Delsarte–Yudin bounds for 28 axes on ℝP² with the flat-topped repulsion exp(−(r/0.8)³)

N = 28 undirected axes in ℝ³ act as classical particles. Two at an angle θ have the distance r = sin θ. The energy E sums exp(−(r/0.8)³) over all 378 pairs, and E₀ is its minimum. Particles may coincide.

Bounds are rounded outwards (lower ones down, upper ones up). Gaps and the slack on the trial come from the printed bounds.

Write exp(−(r/0.8)³) as f(t), with t = cos²θ. The zonal polynomials of ℝP² are P₁ = (3t − 1)/2, P₂ = (35t² − 30t + 3)/8, P₃ = (231t³ − 315t² + 105t − 5)/16, P₄ = (6435t⁴ − 12012t³ + 6930t² − 1260t + 35)/128, P₅ = (46189t⁵ − 109395t⁴ + 90090t³ − 30030t² + 3465t − 63)/256, … By the addition theorem, each structure factor S_k = 1 + (1/14) Σ_pairs P_k(t) is a sum of squares. For h = Σ c_k P_k,
E = 392 c₀ − 14 h(1) + Σ_pairs (f − h) + 14 Σ_(k≥1) c_k S_k,
so E₀ ≥ 392 c₀ − 14 h(1) if h ≤ f and c₁, c₂, … ≥ 0. Numerically f = 0.392 + 0.587 P₁ + 0.0922 P₂ − 0.0414 P₃ − 0.0209 P₄ − 0.00514 P₅ − 0.00151 P₆ + … The negative P₃ term rules out h = f.

Linear programs find h, and interval arithmetic proves h ≤ f. The dual optimum (uncertified) gives a particle w partners at each contact point t, and its first negative S_k shows the least degree worth trying next.
degree | t (w) with w ≥ 0.01 | f(t) | lower bound | next S_k ≤ −0.002 (k ≤ 30) | seconds
1 | 0.309 (27) | 0.326 | 122.99 | S₂ = −8.9 | 0.03
2 | 0.2 (23.3), 1 (3.7) | 0.247, 1 | 132.086 | – | 0.03

The best of 300 descents puts the particles on 6 sites, to within r = 0.02: 4 sites holding 5 and 2 sites holding 4. Pairs of sites lie at t = 0.153 (×1), 0.188 (×4), 0.192 (×4), 0.212 (×1), 0.224 (×4), 0.225 (×1). Its S_k start 0.014, 0.16, 12, 0.097, 3.9, 9.3. Its verified energy gives 132.086 ≤ E₀ ≤ 132.416. Random positions average 148.32, so the correlation energy (the amount that the upper bound saves) is 15.90. Relative to the correlation energy, the gap is 59% at degree 1 and 2.1% at 2.

A short certificate is exactly
h = 0.37266 + 0.5435 P₁ + 0.0838 P₂,
with h ≤ f proved on 16 subintervals. It has h(1) = 0.99996 against f(1) = 1, so E₀ ≥ 132.083. Its slack on the trial is 0.333. From unrounded values, the S_k supply 87.6% of that, including S₁ (32.1%) and S₂ (55.5%). The table shares out the rest, assigning the trial's pairs to the nearest local minimum of f − h.
t | P₁, P₂ | f | h | pairs | share of slack
0.2 | −0.2, −0.2 | 0.24720 | 0.24720 | 326 | 11.8%
1 | 1, 1 | 1.00000 | 0.99996 | 52 | 0.6%

The same h gives E₀ ≥ 0.18633N² − 0.49998N for every N.
N | lower | trial's sites × occupancy | upper
26 | 112.959 | 2×5 + 4×4 | 113.300
27 | 122.335 | 3×5 + 3×4 | 122.706
28 | 132.083 | 4×5 + 2×4 | 132.416
29 | 142.204 | 5×5 + 1×4 | 142.412
30 | 152.69760 | 6×5 | 152.70140

Must particles come close? If all pairs have r ≥ r₀, h ≤ f is only needed there, and degree 30 gives E ≥ 132.118 for r₀ = 0.02, E ≥ 132.284 for r₀ = 0.05 and E ≥ 133.078 for r₀ = 0.1. The last exceeds the upper bound, so every ground state has a pair with r < 0.1.